An interlayer exciton in a magnetic field

The carriers' planes are d = 1 apart, so v = 1/√(r² + 1). In excitonic units the relative motion in the continuum plane has H = −½∇² + V, with V = −v + 0.0003125r² for equal masses and zero pseudomomentum in a field B = 0.05. Enclose E, the lowest level with angular momentum m = 2.

Bounds are rounded outwards (lower ones down, upper ones up), and coefficients so as to lower each tangent and raise the parabola. Gaps and percentages come from the printed numbers.

On radial functions, with measure r dr, H = −½(d²/dr² + (1/r)d/dr) + 2/r² + V. Near 0, v ≈ 1 − 0.5r², and far out v ≈ 1/r − 0.5/r³. Since V ≥ −1/r, the Coulomb level with no nodes, n = 5/2, gives E ≥ −1²/(2·2.5²) = −2/25. V is convex in 1/r, so it lies above its tangent at r = 5.8, 0.0266 − 1.079/r. Hence E ≥ 0.0266 − 1.079²/(2·2.5²) ≥ −0.0666. V is concave in r², so it lies below the parabola −0.1996 + 0.001514r² that touches at r = 7.4. Its frequency is ω = √0.003028, so E ≤ −0.1996 + 3ω ≤ −0.0345.

The positive function ψ = r² (r + 290)^(1334) exp(−4.94r) has
  Hψ/ψ = V − 12.2018 + 0.85/r + 6601.46/(r + 290) − 889111/(r + 290)².
Interval arithmetic shows that this exceeds −0.0595 everywhere, so by Barta's theorem E does too.
Some values, each from the unrounded v:
r | r·v | V | tangent | parabola | Hψ/ψ
0.2 | 0.196 | −0.981 | −5.37 | −0.200 | 3.26
0.7 | 0.573 | −0.819 | −1.51 | −0.199 | 0.381
2 | 0.894 | −0.446 | −0.513 | −0.194 | −0.0428
3 | 0.949 | −0.313 | −0.333 | −0.186 | −0.0580
5 | 0.981 | −0.188 | −0.189 | −0.162 | −0.0590
7 | 0.990 | −0.126 | −0.128 | −0.125 | −0.0589
10 | 0.995 | −0.0683 | −0.0813 | −0.0482 | −0.0592
20 | 0.999 | 0.0751 | −0.0274 | 0.406 | −0.0411
30 | 0.999 | 0.248 | −0.00937 | 1.16 | 0.0213

Temple's E ≥ ⟨H⟩ − variance/(ρ − ⟨H⟩) needs a floor ρ under all but one level of m = 2. The tangent at r = 8.6, with n = 7/2, gives 0.0677 − 1.378²/(2·3.5²) ≥ −0.0099. That is used as ρ. The trial φ = r² (1 + 0.56r)exp(−0.56r) has Hφ = r² (0.9408 − 0.087808r)exp(−0.56r) + Vφ, so ⟨H⟩ ≈ 0.09408 − 0.16857 + 0.01614 = −0.05835, the first term being kinetic, with variance 3.08e-5. Subtracting 3.08e-5/0.0485 gives E ≥ −0.0590.

Lehmann's and Ritz's bounds from r² (1 + αr)exp(−αr), with a geometric sequence of α chosen afresh in each row. The moments (uncertified) are Ritz's, and the variance is that of the mixture with the highest Temple bound. Gaps are relative to the last ⟨v⟩.
functions | first α | ratio | ⟨r⟩ | ⟨v⟩ | variance | lower | upper | gap/⟨v⟩ | seconds, given the α
1 | 0.56 | – | 6.73 | 0.169 | 3.1e-5 | −0.05899 | −0.05834 | 0.0038 | 0.007
2 | 0.28 | 2 | 6.64 | 0.170 | 2.5e-5 | −0.05894 | −0.05842 | 0.0030 | 0.009
3 | 0.63 | 1.2 | 6.63 | 0.171 | 3.1e-6 | −0.058522 | −0.058460 | 3.6e-4 | 0.01
5 | 0.5 | 1.2 | 6.62 | 0.171 | 1.7e-7 | −0.0584755 | −0.0584719 | 2.1e-5 | 0.01
8 | 0.4 | 1.2 | 6.62 | 0.171 | 5.3e-8 | −0.0584734 | −0.0584722 | 7.0e-6 | 0.02
12 | 0.3 | 1.2 | 6.62 | 0.171 | 8.7e-10 | −0.058472341 | −0.058472323 | 1.1e-7 | 0.03

So −0.058472341 ≤ E ≤ −0.058472323. Half of the variance comes from r < 2.1 with one function, and from r < 16 with 12. Relative to ⟨v⟩, the earlier lower bounds fall short of the best upper one by 13% (Coulomb), 4.8% (tangent) and 0.60% (Barta).

Varying B:
B | tangent | parabola | lower | upper
0.0175 | −0.0766 | −0.0517 | −0.07395 | −0.07394
0.035 | −0.0723 | −0.0438 | −0.06691 | −0.06690
0.05 | −0.0666 | −0.0345 | −0.05848 | −0.05847
0.07 | −0.0573 | −0.0198 | −0.04485 | −0.04484
0.14 | −0.0131 | 0.0438 | 0.01539 | 0.01540